An expectation value from energy bounds for a linear rotor in an axial field

A linear rotor has H = L² + V with V = −16 cos²θ − 4 cos³θ, in units of its rotational constant. E₀ is its lowest energy with L_z = 2. Enclose ⟨cos²θ⟩₀, the average in the eigenstate of energy E₀.

Bounds are rounded outwards (lower ones down, upper ones up). Gaps and percentages come from the rounded numbers as printed.

Writing ψ = f(θ) sin²θ e^(2iϕ) turns H into −∇² + V on f, where ∇²f = f″ + 5f′ cot θ, with weight sin⁵θ, and V gains the constant 6. With c = cos θ ∈ [−1, 1] and the constant 6 included, V = −4c³ − 16c² + 6.

If H + λO ≥ e, then E₀ + λ⟨O⟩₀ ≥ e. With an upper bound on E₀, each sign of λ bounds ⟨O⟩₀ from one side. Here O = c². Take f = 1 + c + 2c², so that f′ = (−4c − 1) sin θ. Averaging over the normalized measure, ⟨cⁿ⁺²⟩/⟨cⁿ⟩ = (n + 1)/(n + 7) and odd moments vanish, so ⟨c²⟩ = 1/7, ⟨c⁴⟩ = 1/21 and ⟨c⁶⟩ = 5/231. Then
  norm = ⟨4c⁴ + 4c³ + 5c² + 2c + 1⟩ = 4/21 + 5/7 + 1 = 40/21
  kinetic = ⟨−16c⁴ − 8c³ + 15c² + 8c + 1⟩ = −16/21 + 15/7 + 1 = 50/21
  potential = ⟨−16c⁷ − 80c⁶ − 84c⁵ − 64c⁴ − 12c³ + 14c² + 12c + 6⟩ = −400/231 − 64/21 + 2 + 6 = 248/77
and E₀ ≤ (50/21 + 248/77)/(40/21) = 647/220 < 2.941.

For real W(θ), integrating ‖f′ + Wf‖² by parts gives H = A†A + U, with A = d/dθ + W and U = V + div W − W², where div W = W′ + 5W cot θ. As A†A ≥ 0, H ≥ inf U, and a number lies under U if the difference can be written with no negative term.

With λ = 15, V becomes −4c³ − c² + 6. For W = (2c²/5 + 2c/5) sin θ,
  div W = 16c³/5 + 14c²/5 − 4c/5 − 2/5 and W² = −4c⁶/25 − 8c⁵/25 + 8c³/25 + 4c²/25
  U = 4c⁶/25 + 8c⁵/25 − 28c³/25 + 41c²/25 − 4c/5 + 28/5
  U − 273/50 = (c − 1/3)²[(c − 2/3)²[(4/25)(c + 2)² + 92/225] + (28c/225 + 1519/3600)] + (1/16)(c − 529/675)² + 11/3750 ≥ 0
so H + 15O ≥ 273/50 = 5.46. Hence ⟨O⟩₀ ≥ (273/50 − 647/220)/15 = 2771/16500 > 0.167.

With λ = −15, V becomes −4c³ − 31c² + 6. For W = (−c² + 9c/2 + 1) sin θ,
  div W = −8c³ + 63c²/2 + 8c − 9/2 and W² = −c⁶ + 9c⁵ − 69c⁴/4 − 18c³ + 69c²/4 + 9c + 1
  U = c⁶ − 9c⁵ + 69c⁴/4 + 6c³ − 67c²/4 − c + 1/2
  U + 3841/1024 = (c − 3/4)²[(c + 2/3)²[(1 − c)(47/6 − c) + 143/16] + (179/1728 − 13c/216)] + 151c²/768 ≥ 0
so H − 15O ≥ −3841/1024 > −3.751. Hence ⟨O⟩₀ ≤ (−3841/1024 − 647/220)/(−15) < 0.447.

So 0.167 ≤ ⟨cos²θ⟩₀ ≤ 0.447, a gap of 121% of the observable's standard deviation (0.232). Numerically (uncertified) ⟨cos²θ⟩₀ ≈ 0.2697. On the same scale the lower bound misses it by 44%, and the upper by 76%.